Error bounds on the dipole moment μ_z of ketene

Ketene, H₂CCO, is planar (yz), with C–C′–O in that order along the twofold axis z. It has C–H = 1.09 Å, C–C′ = 1.32 Å, C′–O = 1.16 Å and ∠HCC′ = 120°. Ĥ is the Coulomb Hamiltonian of 10 electrons (12 more are frozen) in 9 orbitals: 7a₁² 1b₂² 1b₁² 2b₂² 2b₁² of Hartree–Fock (RHF) in cc-pVDZ, and the span of their 4 most occupied MP2 natural virtuals. Its rounded integrals define a finite-basis problem, not the continuum one. Energies are in mEh, with totals counted from E(RHF) = −151.740 Eh. The Fock levels are 7a₁ −676 (40% on C), 1b₂ −649 (29% on C), 1b₁ −641 (64% on O), 2b₂ −556 (43% on O), 2b₁ −360 (64% on C), 3b₂ 285 (59% on C′), 3b₁ 345 (53% on C′), 8a₁ 627 (46% on C) and 4b₂ 670 (48% on C). Percentages are uncertified weights of orbitals on sets of like atoms and, below, of vectors in excitations i → a of the RHF determinant (only the largest are listed).

ψ is the lowest of 1408 ¹A₁ states (in C₂v), and A is the dipole moment μ_z, Σqz over all charges q, about the centre of nuclear charge (in D). Operators are projected on these states. Enclose ⟨A⟩ in ψ from the means E, a and standard deviations σ, Δ of Ĥ, A in trial states φ: the normalized Møller–Plesset wavefunctions through a given order. A sharp floor under the second level may be used. Bounds are rounded outwards. Widths are taken from the printed bounds; other table entries, intermediate steps and diagnostics use unrounded values.

As an exception, ratios quoted in the text come from the printed numbers. Bounds on sin θ and the margin after ± are rounded up, and the worst-case cos θ down.

The one-electron matrix of A has the rounded eigenvalues −5.98 (×2), −0.93, −0.66, 2.81, 5.49, 5.64, 5.68, 8.47, and the frozen electrons add −10.38. Filling the unrounded ones from either end with 5 pairs gives A₋ = −31.9 ≤ A ≤ A₊ = 45.8. Shell by shell, RHF gives −10.382 (frozen electrons) + 2×3.634 (7a₁) + 2×1.496 (1b₂) − 2×3.971 (1b₁) + 2×0.734 (2b₂) + 2×2.499 (2b₁) ≈ −1.60. The determinant's Δ² = 2×3.56² (2b₁ → 3b₁) + 2×3.02² (2b₂ → 3b₂) + 2×1.24² (7a₁ → 8a₁) + 2×0.751² (1b₂ → 4b₂) + 2×0.744² (1b₁ → 3b₁) + 2×0.526² (2b₂ → 4b₂) + … ≈ 7.04², and its σ² = 388² is 12% 1b₂ 1b₁ → 3b₂ 3b₁, 9.7% 7a₁ 2b₁ → 3b₁ 8a₁ and 9.6% 1b₁ 2b₂ → 3b₂ 3b₁. The second ¹A₁ level (61% 2b₁ → 3b₁), rounded down, is β = 333. A verified Cholesky factorization of Ĥ − β plus a rank-one term proves that only ψ lies below it (this step needs the whole matrix, and is not timed below).

Write ψ = φ cos θ + χ sin θ, with χ ⊥ φ. Any admixture of levels above β adds to the spread of φ's energy, so (Temple, Eckart) tan θ ≤ σ/(β − E), which for order 1 is 145.9/(333 + 84.3): at worst, sin θ = 0.331 and cos θ = 0.9436. If B ⪰ 0 has mean b in φ, Cauchy–Schwarz gives ⟨B⟩ ≥ ⟨ψ|B|φ⟩²/b ≥ (b cos θ − Δ sin θ)²/b for a positive bracket (Weinhold). Here a = −1.49 and Δ = 6.225. For B = A + 31.9 the bracket is 30.41×0.9436 − 6.225×0.331 = 26.63, so ⟨A⟩ ≥ −31.9 + 26.63²/30.41 ≈ −8.6. For B = 45.8 − A the bracket is 47.29×0.9436 − 6.225×0.331 = 42.56, so ⟨A⟩ ≤ 45.8 − 42.56²/47.29 ≈ 7.5. Without Δ, the bound a ± (A₊ − A₋) sin θ = −1.49 ± 25.7 is 3.2 times as wide.

The same steps for each trial state, with the milliseconds taken to find it, give:
φ | dimension | ms | E | σ | a | Δ | sin θ ≤ | lower | upper
RHF | 1 | <0.1 | 0.0 | 388 | −1.60 | 7.04 | 0.760 | −25.1 | 32.1
order 1 | 73 | 1 | −84.3 | 146 | −1.49 | 6.22 | 0.331 | −8.6 | 7.5
order 2 | 737 | 2 | −93.1 | 56.5 | −1.34 | 6.15 | 0.132 | −3.5 | 1.1
order 3 | 1357 | 2 | −94.3 | 24.7 | −1.41 | 6.07 | 0.0579 | −2.3 | −0.5
order 4 | 1408 | 3 | −94.5 | 10.3 | −1.41 | 6.06 | 0.0242 | −1.72 | −1.08
order 6 | 1408 | 4 | −94.5 | 1.87 | −1.43 | 6.05 | 0.00438 | −1.49 | −1.37
order 8 | 1408 | 5 | −94.5 | 0.361 | −1.432 | 6.05 | 0.000844 | −1.443 | −1.421

The RHF value, −1.59901, is first excluded by order 6, and order 8 proves that correlation in this space raises ⟨A⟩ by 0.156 to 0.179 D. ⟨A⟩ is negative, as order 3 is the first to prove. The width at order 8 is 13% of 0.167, the distance from RHF's −1.599 to the uncertified true −1.432.

Diagonalization (uncertified) gives E₀ = −94.54 and ⟨A⟩ = −1.4323, and locates the slack. For some of the trial states, the table compares the bound on sin θ that an exact E₀ would allow with the true value, and then shows what the error χ is made of and how much it changes ⟨A⟩:
φ | E − E₀ | Eckart's √((E − E₀)/(β − E₀)) | true sin θ | χ | unsigned cosine of χ and (A − a)φ | linear term, sin 2θ ⟨χ, Aφ⟩ | ⟨A⟩ − a
order 1 | 10 | 0.16 | 0.084 | 40% doubles | 0.042 | 0.043 | 0.054
order 2 | 1.4 | 0.058 | 0.031 | 51% doubles | 0.25 | −0.094 | −0.091
order 3 | 0.24 | 0.024 | 0.012 | 37% doubles | 0.16 | −0.023 | −0.022
order 4 | 0.040 | 0.0097 | 0.0052 | 34% doubles | 0.39 | −0.024 | −0.024
order 6 | 0.0012 | 0.0017 | 0.00093 | 31% doubles | 0.32 | −0.0035 | −0.0035

At order 2, the bound on sin θ is 4.3 times the truth: it allows for an error only 428 above E₀, while the root-mean-square excitation is 1850. For order 2, (A − a)φ is 92% singles and χ mainly doubles, and taking the two as parallel overstates the linear term 4.0-fold.

With order 8's sin θ ≤ 0.000844, other observables are bounded too:
observable | range | RHF | a | Δ | lower | upper
number of promoted electrons, the total occupation of the orbitals that RHF leaves empty | [0, 8] | 0 | 0.1277 | 0.500 | 0.1268 | 0.1286
kinetic energy, ½Σp² over the 10 active electrons (in Eh) | [11.8, 28] | 15.3609 | 15.4225 | 1.96 | 15.4191 | 15.4258

Varying C–H, with new orbitals, order 8 gives:
C–H | β − E | σ | sin θ ≤ | range | a | Δ | lower | upper
1.09 Å | 428 | 0.361 | 0.000844 | [−31.9, 45.8] | −1.432 | 6.05 | −1.443 | −1.421
1.30 Å | 412 | 0.716 | 0.00174 | [−31.3, 52.9] | −1.492 | 6.13 | −1.514 | −1.470
1.50 Å | 390 | 1.46 | 0.00374 | [−33.8, 54.7] | −1.504 | 6.33 | −1.552 | −1.455
1.70 Å | 327 | 2.69 | 0.00821 | [−35.4, 55.8] | −1.44 | 6.45 | −1.55 | −1.33